Two-electron density-matrix bounds for triplet BNO with N–O at 2.4 Å, (10e, 9o)

The model geometry, chosen for the triplet, is linear, with these bond lengths in Å: B–N 1.27; N–O 1.20. From there N–O is set to 2.4 Å, the pieces moving rigidly. H is the Coulomb Hamiltonian of 10 electrons in the 9 natural orbitals of a ³B₁ CASSCF/cc-pVDZ solution, with 5 inner orbitals (5 a₁) kept full. This finite model is defined by its integrals in double precision, and its lower bounds say nothing about the continuum.

Orbitals (C2v labels; main atomic weights):
1 (b₂): O 2pπ
2 (b₁): π(B–N); N 2p 66%, B 2p 34%
3 (b₂): π(B–N); N 2p 65%, B 2p 35%
4 (a₁): σ(B–N); N 2p 46%, B 2s 32%
5 (b₁): O 2pπ
6 (a₁): O 2pσ
7 (a₁): nonbonding σ; N 2p 34%, B 2s 30%, B 2p 30%
8 (b₂), 9 (b₁): π*(B–N); B 2p 64%, N 2p 35%

The determinant Φ with occupations |222211000⟩ and unpaired spins up lies at −153.6534 hartree. E is H's lowest triplet eigenvalue, in millihartree (mEh) from there, and −E will be called the correlation energy. How closely does each positivity condition bound E, and what does it forbid?

Energy bounds are rounded outwards (lower ones down, upper ones up). The gaps and percentages that follow come from the printed numbers, and are rounded down where marked ≥.

⟨H⟩ is linear in the one- and two-electron density matrices (the moments), so its minimum under conditions that every state obeys is a lower bound, here certified in interval arithmetic. The minimizing moments are called the optimum. With annihilators a, occupations n = a†a and their total N, ⟨B†B⟩ ≥ 0 for any linear combination B of monomials aa (D), a†a† (Q) or a†a (G). For aaa (T1) or a†aa (T2), the three-electron terms cancel in ⟨B†B + BB†⟩ ≥ 0. With S_z = S = 1, the sum rules are ⟨X(N↑ − 6)⟩ = ⟨X(N↓ − 4)⟩ = ⟨XS₊⟩ = 0 for X = 1 or a†a. They fix 15 ↑↑, 24 ↑↓ and 6 ↓↓ electron pairs, and 3, 15 and 10 hole pairs. The 1,287 distinct moments fill blocks of these sizes.
operators | A₁ | A₂ | B₁ | B₂
D, Q, ΔS_z = 0 | 27 | 18 | 18 | 18
D, Q, ΔS_z = ±1 | 9 | 9 | 9 | 9
G, ΔS_z = 0 | 54 | 36 | 36 | 36
G, ΔS_z = ±1 | 27 | 18 | 18 | 18
T1, ΔS_z = ±1/2 | 81 | 81 | 81 | 81
T1, ΔS_z = ±3/2 | 19 | 27 | 19 | 19
T2, ΔS_z = ±1/2 | 270 | 243 | 270 | 270
T2, ΔS_z = ±3/2 | 81 | 81 | 81 | 81

H couples Φ by V = 175 mEh to a function with occupations |222011200⟩ that lies Δ = 364 above it, so those two alone reach about Δ/2 − √(V² + Δ²/4) = −70. Full CI (1,902 ³B₁ functions) gives a state Ψ with the leading weights |222211000⟩ 0.792, |222011200⟩ 0.078, |221111110⟩ 0.027, |212111101⟩ 0.027, |211211011⟩ 0.014, |220211020⟩ 0.012 and occupations 2.000, 1.912, 1.911, 1.744, 1.000, 0.998, 0.260, 0.089, 0.088. Another triplet lies only about 4.4 mEh higher, so an optimum may resemble a mixture of states more than Ψ. Ψ proves E ≤ −196.26 and is numerically exact, so a lower bound's gap to that is its own slack. Among cheaper upper bounds, CISD (145 functions) gives −169, CISDT (625 functions) gives −173 and CISDTQ (1,332 functions) gives −194.2, with excitations counted by orbital occupations.

In the ladder, Pauli caps each spin orbital at one electron. An eigenvalue is the least value of a condition's mean square over B with coefficients of norm 1, and the last column has those below −10⁻⁵ of the next two conditions, at each optimum.
conditions | E ≥ | gap | gap over −E | seconds | eigenvalues
D | −8549 | 8352.74 | 4256% | 1.2 | Q −4.0, G −21
D+Pauli | −8401 | 8204.74 | 4181% | 1.6 | Q −1.0, G −7.8
DQ | −2111 | 1914.74 | 976% | 1.5 | G −2.1, T1 −0.50
DG | −281.4 | 85.14 | 43% | 1.6 | Q −0.22, T1 −0.21
DQG | −221.3 | 25.04 | 13% | 1.7 | T1 −0.045, T2 −0.054
DQG+T1 | −209.66 | 13.40 | 6.8% | 4.1 | T2 −0.018
DQG+T2 | −199.13 | 2.87 | 1.5% | 26 | T1 −0.0082
DQG+T1+T2 | −198.66 | 2.40 | 1.2% | 34 | –

D alone lets orbital 5 [O 2pπ] hold 4.98 electrons, and Pauli closes 1.8% of the D gap.

The D+Pauli optimum violates Q, for example on orbitals 1, 5 [O 2pπ]. For B = a†₁↑a†₅↑, B†B = (1−n₁↑)(1−n₅↑) = 1 − n₁↑ − n₅↑ + n₁↑n₅↑ has the rounded mean 0.000 in Ψ, but −1.000 in that optimum. In all, Q closes 77% of the D+Pauli gap. Imposing this inequality alone gives E ≥ −7722, or 11% of the gain from Q. All of Q on these 2 orbitals gives E ≥ −6615, or 28% of that gain.

The DQ optimum violates G, for example on orbitals 4 [σ(B–N)] and 7 [nonbonding σ]. For B = a†₄↓a₇↓, B†B = (1−n₄↓)n₇↓ = n₇↓ − n₄↓n₇↓ has the mean 0.110 in Ψ, but −0.668 in that optimum. In all, G closes 99% of the DQ gap. Imposing this inequality alone gives E ≥ −2098, or 0.7% of the gain from G. All of G on these 2 orbitals gives E ≥ −2092, or 1.0% of that gain.

The DG optimum violates Q, for example on orbital 1 [O 2pπ]. For B = a†₁↑a†₁↓, B†B = (1−n₁↑)(1−n₁↓) = 1 − n₁↑ − n₁↓ + n₁↑n₁↓ has the rounded mean 0.000 in Ψ, but −0.093 in that optimum. In all, Q closes 71% of the DG gap. Imposing this inequality alone gives E ≥ −273.8, or 13% of the gain from Q.

The DQG optimum violates T1, for example on orbitals 4 [σ(B–N)], 6 [O 2pσ] and 7 [nonbonding σ]. For B = a₇↓a₆↓a₄↓ (braces are anticommutators), {B†, B} = n₄↓n₆↓n₇↓ + (1−n₄↓)(1−n₆↓)(1−n₇↓) = 1 − n₄↓ − n₆↓ − n₇↓ + n₄↓n₆↓ + n₄↓n₇↓ + n₆↓n₇↓ has the mean 0.015 in Ψ, but −0.025 in that optimum. In all, T1 closes 46% of the DQG gap. Imposing this inequality alone gains next to nothing. All of T1 on these 3 orbitals gives E ≥ −220.1, or 10% of the gain from T1.

The DQG optimum violates T2, for example on orbitals 1 [O 2pπ], 4 [σ(B–N)] and 7 [nonbonding σ]. For B = a†₁↓a₇↑a₄↓, {B†, B} = (1−n₁↓)n₄↓n₇↑ + n₁↓(1−n₄↓)(1−n₇↑) = n₁↓ − n₁↓n₄↓ − n₁↓n₇↑ + n₄↓n₇↑ has the mean 0.023 in Ψ, but −0.025 in that optimum. In all, T2 closes 89% of the DQG gap. Imposing this inequality alone gains next to nothing. All of T2 on these 3 orbitals gains next to nothing.

The DQG+T1 optimum violates T2, for example on orbitals 7 [nonbonding σ] and 8, 9 [π*(B–N)]. Take B₁ = a†₈↑a₈↓a₇↓ and B₂ = a†₉↑a₉↓a₇↓.
rounded mean of | Ψ | DQG+T1
{B₁†, B₁} = n₇↓(1−n₈↑)n₈↓ + (1−n₇↓)n₈↑(1−n₈↓) = n₈↑ − n₇↓n₈↑ + n₇↓n₈↓ − n₈↑n₈↓ | 0.011 | 0.000
{B₂†, B₂} = n₇↓(1−n₉↑)n₉↓ + (1−n₇↓)n₉↑(1−n₉↓) | 0.011 | 0.000
{B₁†, B₂} = [n₇↓ + (1−n₇↓)]a†₈↓a†₉↑a₉↓a₈↑ = a†₈↓a†₉↑a₉↓a₈↑ | −0.005 | −0.007
In the last column B₁ has a mean square of about zero, which by Cauchy–Schwarz leaves no room for such a cross term. For B = B₁ + B₂, ⟨B†B + BB†⟩ = 0.000 + 0.000 − 2×0.007 = −0.014, against 0.012 in Ψ. In all, T2 closes 82% of the DQG+T1 gap. Imposing this 2×2 block alone gives E ≥ −209.51, or 1.4% of the gain from T2. All of T2 on these 3 orbitals gives E ≥ −209.37, or 2.6% of that gain.

The optima's moments, here and above, are uncertified. In this selection, n with no arrow counts both spins, and S is an orbital's spin.
rounded mean of | Ψ | DQG+T1+T2 | DQG+T1 | DQG | DQ
n₁ | 2.000 | 1.976 | 1.826 | 1.724 | 1.001
n₂ | 1.912 | 1.903 | 1.862 | 1.842 | 1.398
n₃ | 1.911 | 1.903 | 1.857 | 1.835 | 1.398
n₄ | 1.744 | 1.742 | 1.743 | 1.746 | 1.427
n₅ | 1.000 | 1.006 | 1.030 | 1.050 | 1.000
n₆ | 0.998 | 1.011 | 1.133 | 1.177 | 1.020
n₇ | 0.260 | 0.273 | 0.359 | 0.426 | 1.155
n₈ | 0.089 | 0.094 | 0.095 | 0.100 | 0.801
n₉ | 0.088 | 0.093 | 0.094 | 0.100 | 0.801
a†₇↑a†₇↓a₄↓a₄↑ | −0.268 | −0.264 | −0.239 | −0.224 | −0.189
a†₈↑a†₈↓a₃↓a₃↑ | −0.125 | −0.128 | −0.136 | −0.134 | −0.110
a†₉↑a†₉↓a₂↓a₂↑ | −0.125 | −0.128 | −0.135 | −0.134 | −0.110
S₅·S₆ | 0.247 | 0.243 | 0.205 | 0.194 | −0.001
S₇·S₈ | −0.020 | −0.020 | −0.026 | −0.031 | 0.054

So −198.66 ≤ E ≤ −196.26. CISD provably holds at least 169/221.3 ≥ 76.3% of the correlation energy by DQG, and 169/198.66 ≥ 85.0% by DQG+T1+T2.